Error bounds on the valence population of Al in triplet AlN

AlN has a bond of 1.79 Å, with z pointing from Al to N. Ĥ is the Coulomb Hamiltonian of 8 electrons (12 more are frozen) in 8 orbitals: 5σ² 2π³ 6σ² 7σ¹ of Hartree–Fock (ROHF) in cc-pVTZ, and the 3 virtual combinations closest to the STO-3G space. Its rounded integrals define a finite-basis problem, not the continuum one. Energies are in mEh, with totals counted from E(ROHF) = −296.290 Eh. The spin-averaged Fock levels are 5σ −974 (86% on N), 2π −402/−179, 6σ −372 (92% on Al), 7σ −200 (87% on N), 3π 277/279 and 8σ 559 (80% on Al). Percentages are uncertified weights of orbitals on atoms and, below, of vectors in excitations i → a of the ROHF determinant (only the largest are listed).

ψ is the lowest of 592 ³B₂ states (in C₂v), and A is the valence population of Al, the number of electrons in its atomic orbitals. Operators are projected on these states. Atomic orbitals are the valence STO-3G functions, projected on the active orbitals and Löwdin-orthogonalized. Enclose ⟨A⟩ in ψ from the means E, a and standard deviations σ, Δ of Ĥ, A in trial states φ: configuration interaction truncated by excitation rank. A sharp floor under the second level may be used. Bounds are rounded outwards. Widths are taken from the printed bounds; other table entries, intermediate steps and diagnostics use unrounded values.

As an exception, ratios quoted in the text come from the printed numbers. Bounds on sin θ are rounded up, and the worst-case cos θ down.

The one-electron matrix of A has the rounded eigenvalues 0 (×4), 1 (×4). Filling the unrounded ones from either end with 5 up spins and 3 down spins gives A₋ = 1 ≤ A ≤ A₊ = 7. Shell by shell, ROHF gives 2×0.1365 (5σ) + 3×0.0801 (2π) + 2×0.9292 (6σ) + 0.1380 (7σ) ≈ 2.510. The determinant's Δ² = 2×0.297² (5σ → 8σ) + 2×0.293² (2π → 3π) + 0.271² (7σ → 8σ) + 0.220² (2π → 3π) + 0.202² (6σ → 7σ) + … ≈ 0.718², and its σ² = 195² is 26% 6σ² → 3π², 10% 5σ 2π → 3π 8σ and 10% 2π 7σ → 3π 8σ. The second ³B₂ level (68% 6σ → 7σ), rounded down, is β = 85. A verified Cholesky factorization of Ĥ − β plus a rank-one term proves that only ψ lies below it (this step needs the whole matrix, and is not timed below).

Write ψ = φ cos θ + χ sin θ, with χ ⊥ φ. Any admixture of levels above β adds to the spread of φ's energy, so (Temple, Eckart) tan θ ≤ σ/(β − E), which for CISD is 62.09/(85 + 38.1): at worst, sin θ = 0.4504 and cos θ = 0.8928. If B ⪰ 0 has mean b in φ, Cauchy–Schwarz gives ⟨B⟩ ≥ ⟨ψ|B|φ⟩²/b ≥ (b cos θ − Δ sin θ)²/b for a positive bracket (Weinhold). Here a = 2.541 and Δ = 0.6883. For B = A − 1 the bracket is 1.541×0.8928 − 0.6883×0.4504 = 1.066, so ⟨A⟩ ≥ 1 + 1.066²/1.541 ≈ 1.73. For B = 7 − A the bracket is 4.459×0.8928 − 0.6883×0.4504 = 3.671, so ⟨A⟩ ≤ 7 − 3.671²/4.459 ≈ 3.98.

The same steps for each trial state, with the milliseconds taken to find it, give:
φ | dimension | ms | E | σ | a | Δ | sin θ ≤ | lower | upper
ROHF | 1 | <0.1 | 0.0 | 195 | 2.510 | 0.718 | 0.917 | A₋ | 6.72
CIS | 14 | 0.2 | −4.0 | 189 | 2.504 | 0.721 | 0.905 | A₋ | 6.65
CISD | 91 | 0.6 | −38.1 | 62.1 | 2.541 | 0.688 | 0.451 | 1.73 | 3.98
CISDT | 288 | 4 | −39.7 | 30.2 | 2.537 | 0.680 | 0.236 | 2.15 | 3.10
CISDTQ | 502 | 16 | −40.1 | 7.08 | 2.538 | 0.679 | 0.0565 | 2.45 | 2.63
CISDTQ5 | 582 | 20 | −40.1 | 0.346 | 2.5382 | 0.679 | 0.00277 | 2.5344 | 2.5420

The ROHF value, 2.50974, is first excluded by CISDTQ5, and that proves that correlation in this space raises ⟨A⟩ by 0.0246 to 0.0323. The net charge on Al, 3 − ⟨A⟩, lies in [0.4580, 0.4656]. The width at CISDTQ5 is 27% of 0.0285, the distance from ROHF's 2.5097 to the uncertified true 2.5382.

Diagonalization (uncertified) gives E₀ = −40.11 and ⟨A⟩ = 2.53819, and locates the slack. For some of the trial states, the table compares the bound on sin θ that an exact E₀ would allow with the true value, and then shows what the error χ is made of and how much it changes ⟨A⟩:
φ | E − E₀ | Eckart's √((E − E₀)/(β − E₀)) | true sin θ | χ | unsigned cosine of χ and (A − a)φ | linear term, sin 2θ ⟨χ, Aφ⟩ | ⟨A⟩ − a
CISD | 2.0 | 0.13 | 0.045 | 56% triples | 0.055 | −0.0034 | −0.0024
CISDT | 0.40 | 0.057 | 0.015 | 87% quadruples | 0.068 | 0.0013 | 0.0015
CISDTQ | 0.014 | 0.011 | 0.0021 | 94% 5-fold excitations | 0.019 | −5.5×10⁻⁵ | −4.7×10⁻⁵
CISDTQ5 | 2.5×10⁻⁵ | 0.00046 | 7.5×10⁻⁵ | 98% 6-fold excitations | 0.0024 | 2.5×10⁻⁷ | 2.6×10⁻⁷

At CISDT, the bound on sin θ is 16 times the truth: it allows for an error only 125 above E₀, while the root-mean-square excitation is 2080. For CISDT, (A − a)φ is 91% singles and χ mainly quadruples, and taking the two as parallel overstates the linear term 15-fold.

With CISDTQ5's sin θ ≤ 0.00277, other observables are bounded too:
observable | range | ROHF | a | Δ | lower | upper
spatial extent, Σr² over the 8 active electrons, about the centre of nuclear charge (in a₀²) | [43.8, 77.4] | 66.438 | 65.451 | 5.08 | 65.422 | 65.480
dipole moment μ_z, Σqz over all charges q, about the centre of nuclear charge (in D) | [−20.9, 40.8] | −1.226 | −1.944 | 5.92 | −1.978 | −1.910

Varying Al–N, with new orbitals, CISDTQ5 gives:
Al–N | β − E | σ | sin θ ≤ | range | a | Δ | lower | upper
1.60 Å | 111 | 0.489 | 0.00440 | [1, 7] | 2.589 | 0.733 | 2.582 | 2.596
1.79 Å | 125 | 0.346 | 0.00277 | [1, 7] | 2.5382 | 0.679 | 2.5344 | 2.5420
2.10 Å | 150 | 0.281 | 0.00187 | [1, 7] | 2.4449 | 0.596 | 2.4426 | 2.4472
2.40 Å | 170 | 0.260 | 0.00154 | [1, 7] | 2.3611 | 0.532 | 2.3594 | 2.3628
2.90 Å | 179 | 0.183 | 0.00103 | [1, 7] | 2.2598 | 0.457 | 2.2588 | 2.2607

So ⟨A⟩ falls at each step from 1.60 Å to 2.90 Å.